Moment hierarchy for the spin-1/2 Heisenberg model on the square-hexagon-dodecagon lattice, J = (0.2, 1, 1)

Spins 1/2 sit on the infinite square-hexagon-dodecagon lattice (4.6.12). Its 2D cell has twelve sites (A1 to A12), and A10(−1,1) is A10 shifted by (−1,1) cells. Each cell's 18 bonds form three symmetry classes:
class 1, J₁ = 0.2: A1–A4, A2–A3, A5–A6, A7–A9, A8–A11, A10–A12 (making dimers)
class 2, J₂ = 1: A1–A2, A3–A4, A5–A11, A6–A8, A7–A10, A9–A12 (making dimers)
class 3, J₃ = 1: A1–A5, A2–A10(−1,1), A3–A8(0,1), A4–A9, A6–A7, A11–A12(−1,0) (making dimers)
H = Σ J Sᵢ·Sⱼ counts each bond once, with ħ = 1. Bound the ground-state energy per site, e.

Bounds and proved ranges are rounded outwards (lower ends down, upper ends up), and a tiny safety margin can shift even round values. Gaps and percentages come from the printed numbers.

Let c₁, c₂, c₃ be the means of ⟨S·S⟩ over each class. Then e = 0.1 c₁ + 0.5 c₂ + 0.5 c₃. Squares give a first bound. Their four-spin terms cancel by S×S = iS, and an unbonded pair is given its extreme S·S.
Let S be A1's spin, and L₁ the spin of A4, L₂ the spin of A2 and L₃ the spin of A5. For U = −2.04 S − 0.08 L₁ − 0.5 L₂ − 0.5 L₃ + iS×(0.16 L₁ + L₂ + L₃) and V = 1.02 + S·(0.16 L₁ + L₂ + L₃),
  0 ≤ U†·U + V² = 4.1616 + 1.2544 S·L₁ + 6.16 S·L₂ + 6.16 S·L₃ + 0.0256 L₁² + 0.32 L₁·L₂ + 0.32 L₁·L₃ + L₂² + 2L₂·L₃ + L₃².
On average S·L₁ = c₁, S·L₂ = c₂, S·L₃ = c₃, L₁² = 0.75, L₁·L₂ ≤ 0.25, L₁·L₃ ≤ 0.25, L₂² = 0.75, L₂·L₃ ≤ 0.25 and L₃² = 0.75, so 1.2544 c₁ + 6.16 c₂ + 6.16 c₃ ≥ −6.3408.
Multiplying by 0.08117 gives e ≥ −0.51469 + R, with the remainder R = −0.00182 c₁ − 0.000008 c₂ − 0.000008 c₃ (rounded away from zero). Since c₁ ≤ 1/4, c₂ ≤ 1/4 and c₃ ≤ 1/4, R ≥ −0.00046. So e ≥ −0.5152.

Any state bounds e from above. These repeat a unit along the given cell vectors, perhaps with commuting or disjoint gates on top, so that interval arithmetic can evaluate them on the infinite lattice.
optimized unit | repeated by | e ≤
twelve unentangled spins | (1,0) (0,1) | −0.275 + 10⁻⁶
twelve spins with 18 commuting gates exp(−iθSᶻSᶻ), one a bond, in local axes | (1,0) (0,1) | −0.4108
two 12-site clusters | (1,0) (1,−2) | −0.4489
one 12-site cluster joined by three 4-site gates | (1,0) (0,1) | −0.4502

The matrix ⟨P†Q⟩ over any list of operators is positive semidefinite in every state. A ground state averaged over symmetries keeps its energy, so entries can be equated under translations and 12 point operations, and many vanish or coincide by spin symmetries and time reversal. Optimizing over the remaining entries, or moments, is a semidefinite program, whose dual certificate is verified in interval arithmetic. The list is centred on A1, with 1 included, and reach is the sum of an operator's sites' distances from the centre, in bonds. For example, with A1, A4, A2 as sites 0 to 2, the matrix's real part, summed over components, includes
P \ Q | S₀ | S₁ | S₂ | iS₀×S₁ | iS₀×S₂
S₀ | 3/4 | c₁ | c₂ | −c₁ | −c₂
S₁ | c₁ | 3/4 | ⟨S₁·S₂⟩ | c₁ | 0
S₂ | c₂ | ⟨S₁·S₂⟩ | 3/4 | 0 | c₂
iS₀×S₁ | −c₁ | c₁ | 0 | 3/8 − (1/2)c₁ | (1/2)⟨S₁·S₂⟩
iS₀×S₂ | −c₂ | 0 | c₂ | (1/2)⟨S₁·S₂⟩ | 3/8 − (1/2)c₂

rung | operators added (how many) | moments | e ≥ | relative gap to −0.4502 | uncertified c₁, c₂, c₃ | seconds
1 | Sᵢ to reach 1 (4) | 6 | −0.8251 | 83% | −0.75, −0.75, −0.75 | <0.1
2 | Sᵢ to reach 6 (52) | 112 | −0.8251 | 83% | −0.75, −0.75, −0.75 | <0.1
3 | Sᵢ·Sⱼ on bonds to reach 5 (18) | 157 | −0.5961 | 32% | −0.28, −0.57, −0.57 | <0.1
4 | Sᵢ×Sⱼ on bonds to reach 7 (30) | 330 | −0.4712 | 4.7% | −0.22, −0.45, −0.45 | 0.1
5 | rank-2 SᵢSⱼ on bonds to reach 5 (18) | 330 | −0.4712 | 4.7% | −0.22, −0.45, −0.45 | 0.2
6 | products of spins two steps apart to reach 4 (63) | 868 | −0.4669 | 3.7% | −0.19, −0.45, −0.45 | 0.6
7 | three-spin products to reach 4 (40) | 1372 | −0.4634 | 2.9% | −0.16, −0.45, −0.45 | 1
8 | Sᵢ to reach 8 (88); Sᵢ·Sⱼ on bonds to reach 11 (66); Sᵢ×Sⱼ on bonds to reach 15 (117); rank-2 SᵢSⱼ on bonds to reach 11 (66); products of spins two steps apart to reach 10 (270); three-spin products to reach 8 (116) | 6914 | −0.4593 | 2.0% | −0.15, −0.45, −0.44 | 120
Rank 2 is the symmetric traceless part of the tensor product, and pairs two steps apart get all three products. Three-spin products live on connected triples, as Sᵢ(Sⱼ·Sₖ) and Sᵢ·(Sⱼ×Sₖ). The levels of a two-arm star require c₂ + c₃ ≥ −1, but rungs 1, 2 and 3 have −1.50, −1.50 and −1.14. Rung 4 has −0.90.

Starting from rung 7's −0.4634, each group of operators is either dropped or extended by one shell, and the extensions' gains were used to choose rung 8:
operators | e ≥ if dropped | next reach (how many) | moments | e ≥ if extended
Sᵢ | −0.4685 | 7 (69) | 1579 | −0.4633
Sᵢ·Sⱼ on bonds | −0.4634 | 7 (30) | 1465 | −0.4633
Sᵢ×Sⱼ on bonds | −0.4727 | 9 (45) | 1598 | −0.4620
rank-2 SᵢSⱼ on bonds | −0.4634 | 7 (30) | 1465 | −0.4634
products of spins two steps apart | −0.4648 | 6 (114) | 1816 | −0.4630
three-spin products | −0.4669 | 5 (52) | 1611 | −0.4631
Dropping Sᵢ×Sⱼ on bonds costs most, 0.0093 or 70% of that rung's gap. Of the extensions that were run, that of Sᵢ×Sⱼ on bonds gains most, 0.0014 or 11% of that rung's gap. Adding Sᵢ·Sⱼ on bonds gained 0.229 at first, but none of that is lost by dropping them now.

Rung 8 raises the −0.5152 worked out above to −0.4593, with a separate certificate that isn't printed. So −0.4593 ≤ e ≤ −0.4502, which is 0.1752 to 0.1843 below the unentangled state's −0.275. Quantum Monte Carlo on 768 sites at temperature 1/40 gives an uncertified −0.4521 ± 0.0001, 79% of the way from the lower bound to the upper. Minimizing and maximizing a mean under rung 7 and e ≤ −0.4502 bounds it too.
symmetry-averaged mean | rung 8, uncertified | best trial state | proved range
c₁ | −0.146 | −0.028 | −0.280 to 0.019
c₂ | −0.447 | −0.460 | −0.616 to −0.268
c₃ | −0.442 | −0.435 | −0.612 to −0.261
S·S on A1–A3 (2 steps) | 0.127 | not run | −0.035 to 0.205
S·S on A1–A6 (2 steps) | 0.118 | not run | −0.050 to 0.192
S·S on A1–A7 (3 steps) | −0.112 | not run | −0.250 to 0.106
S·S on A1–A8 (3 steps) | −0.115 | not run | not run
S·S on A1–A10 (4 steps) | 0.119 | not run | not run

At other values of J₃, rung 7 and a state with commuting gates, its repeating unit and angles chosen afresh for each row, give these bounds, beside the rung's uncertified means:
J₃ | e ≥ | e ≤ | relative gap | c₁ | c₂ | c₃ | S·S on A1–A3
0.25 | −0.3823 | −0.3749 | 2.0% | −0.09 | −0.73 | −0.05 | 0.08
0.5 | −0.3932 | −0.3749 | 4.9% | −0.09 | −0.70 | −0.13 | 0.08
0.75 | −0.4177 | −0.3820 | 9.3% | −0.13 | −0.60 | −0.28 | 0.12
1.25 | −0.5274 | −0.4808 | 9.7% | −0.12 | −0.31 | −0.58 | 0.10
1.5 | −0.6052 | −0.5627 | 7.6% | −0.06 | −0.21 | −0.66 | 0.05
2 | −0.7787 | −0.7499 | 3.8% | −0.03 | −0.12 | −0.71 | 0.01